Stretching zero-point energy of (E)-1-iodopropene

Consider the 8 bonds of (E)-1-iodopropene (SMILES C/C=C/I), leaving out all other motion: 1 is C–I (2.116 Å, a = 1.49 Å⁻¹); 2 is C–C (1.334 Å, a = 1.86 Å⁻¹); 3 is C–C (1.502 Å, a = 1.76 Å⁻¹); 4 is C–H (1.093 Å, a = 1.93 Å⁻¹); 5 is C–H (1.096 Å, a = 1.92 Å⁻¹); 6 and 7 are C–H (1.104 Å, a = 1.95 Å⁻¹); 8 is C–H (1.100 Å, a = 1.93 Å⁻¹). With Δrᵢ a bond's extension and aᵢ its Morse parameter, let xᵢ = aᵢΔrᵢ ∈ ℝ, pᵢ = −i∂/∂xᵢ and yᵢ = 1 − exp(−xᵢ). Wilson's kinetic matrix and B3LYP/def2-SVP force constants, rounded and without couplings under 0.4%, give symmetric matrices g and f. In cm⁻¹, H = p·gp + y·fy, with

p·gp = 3.41p₁² + 9.72p₂² + 8.7p₃² + 67.5(p₄² + p₈²) + 66.8p₅² + 68.9(p₆² + p₇²) − 4.3(p₁p₂ + p₃p₅) − 3.1(p₁p₄ + p₆p₇) − 5.1p₂p₃ − 5.6p₂p₄ − 4.9p₂p₅ − 3.4(p₃p₆ + p₃p₇) − 3.6p₃p₈ − 3.3(p₆p₈ + p₇p₈),
y·fy = 27500y₁² + 71200y₂² + 39100y₃² + 37900y₄² + 37400y₅² + 34400(y₆² + y₇²) + 36000y₈² + 6000y₁y₂ + 390y₁y₄ + 4300y₂y₃ + 560y₂y₄ + 1000y₂y₅ + 1100y₃y₅ + 1600(y₃y₆ + y₃y₇) + 880y₃y₈ + 510y₆y₇.

Bound its lowest eigenvalue E. All claims are about this model, not about experiment.

Bounds, including any figure marked "at least", are rounded outwards (lower ones down, upper ones up); within lower bounds, ε and d·η/2 are rounded up, and the bonds' energies down. The percentages below come from the printed numbers.

Uncoupled, each bond would be a Morse oscillator with energy √(gᵢᵢfᵢᵢ) − gᵢᵢ/4, in all 305.375 + 829.474 + 581.066 + 1582.578 + 1563.907 + 2·1522.307 + 1541.971 = 9448.985. Since |2gᵢⱼpᵢpⱼ| ≤ ε(gᵢᵢpᵢ² + gⱼⱼpⱼ²) for ε = |gᵢⱼ|/√(gᵢᵢgⱼⱼ), and likewise for f, paying for the cross terms leaves the shares (0.523, 0.141, 0.417, 0.787, 0.813, 0.882, 0.882, 0.875) of the gᵢᵢ and (0.925, 0.875, 0.888, 0.987, 0.975, 0.97, 0.97, 0.988) of the fᵢᵢ. So E ≥ 212.54 + 291.86 + 354 + 1396.38 + 1393.67 + 2·1408.8 + 1434.62 = 7900.67, and with one quantum in bond 1 the next level is at least 8323.09.

Completing a square with any vector field F(x) gives p·gp ≥ div F − F·g⁻¹F. Take F = N(y − η) for a matrix N with diagonal d, so that div F = Σdᵢ(1 − yᵢ), and put η = f⁻¹d/2. What remains is a quadratic form, and

E ≥ tr N − d·η/2 whenever f − Nᵀg⁻¹N ⪰ 0.

For N = diag(163.8, 483.1, 356.5, 1464.4, 1453.7, 1469.1, 1469.1, 1474.4) that matrix has the pivots 18000, 38000, 21500, 3290, 2750, 2470, 2040, 4.40, and E ≥ 8334.1 − 75.76. The choice N = √(gf) makes the matrix vanish. Its trace is half the sum of the harmonic frequencies 551.6, 1081.5, 1679.6, 3023.2, 3101.9, 3148.1, 3164.5, 3205.5, which before their rounding is at least 9478.02. It has d = (286.52, 813.09, 566.20, 1597.81, 1578.77, 1538.74, 1538.74, 1558.16) and η = (0.00450, 0.00512, 0.00552, 0.0210, 0.0210, 0.0221, 0.0221, 0.0216), whose unrounded values give d·η/2 ≤ 88.40.

From above, take the product of exp(−bᵢ(1 − mᵢ)xᵢ + bᵢyᵢ), with b = (89.8, 85.59, 67.04, 23.7, 23.66, 22.34, 22.34, 23.09) and means ⟨y⟩ = m = (0.00485, 0.00523, 0.00573, 0.021, 0.021, 0.0221, 0.0221, 0.0216). Its energy is 4680.50 (kinetic) + 4681.16 (variances) + 88.87 (m·fm). Ritz's method multiplies it by polynomials in y. Each distance below is to the best opposite bound, 9389.62 or 9389.80, relative to the anharmonic correction 88.40.

method | bound | distance | time
N diagonal | ≥ 8258.34 | 1280% | 50 ms
N on bonds that meet (32 entries) | ≥ 9365.3 | 28% | 60 ms
N full (64 entries) | ≥ 9389.62 | 0.20% | 40 ms
degree 0 (1 function) | ≤ 9450.6 | 69% | 60 ms
degree 2 (45 functions) | ≤ 9393.1 | 3.9% | 60 ms
degree 4 (495 functions) | ≤ 9389.98 | 0.41% | 100 ms
degree 6 (3003 functions) | ≤ 9389.80 | 0.20% | 300 ms

Temple's inequality cannot start, since 8323.09 is 1070 below the trial energy. So 9389.62 ≤ E ≤ 9389.80 for (E)-1-iodopropene, and the uncoupled value is too high by at least 59.

Forcing some entries of N to zero, and maximizing its trace again, shows what the 5 kinds of pair with the largest |NᵢⱼNⱼᵢ| are worth; the loss is the fall in the lower bound. Couplings are relative to the geometric mean of the diagonal, and the correlation of the y's is the Ritz state's.

pairs | bonds | in g | in f | correlation | loss
(2,3) | C–C, C–C | −0.277 | 0.041 | −0.163 | 160
(1,2) | C–I, C–C | −0.373 | 0.068 | −0.209 | 170
(2,4) | C–C, C–H | −0.109 | 0.005 | −0.055 | 100
(2,5) | C–C, C–H | −0.096 | 0.010 | −0.051 | 81
(3,5) | C–C, C–H | −0.089 | 0.014 | −0.048 | 69

For other masses, recalculate the full N, and the Ritz value at degree 6 with b and m adapted to the new g. A deuteron on bond 4 makes g₄₄ = 36.37 and 8967.26 ≤ E ≤ 8967.46. A deuteron on bond 5 makes g₅₅ = 35.99 and 8972.64 ≤ E ≤ 8972.84. A deuteron on bond 6 makes g₆₆ = 37.12 and 8986.68 ≤ E ≤ 8986.87. A deuteron on bond 8 makes g₈₈ = 36.37 and 8981.48 ≤ E ≤ 8981.66. In this model deuterium therefore prefers bond 4 (C–H), by at least 5.1 cm⁻¹.

Gaps and ratios use the printed bounds unless stated. Intermediate decimals and uncertified values are each rounded from full precision. The final lower bound is that of the full N, kept to eight decimals.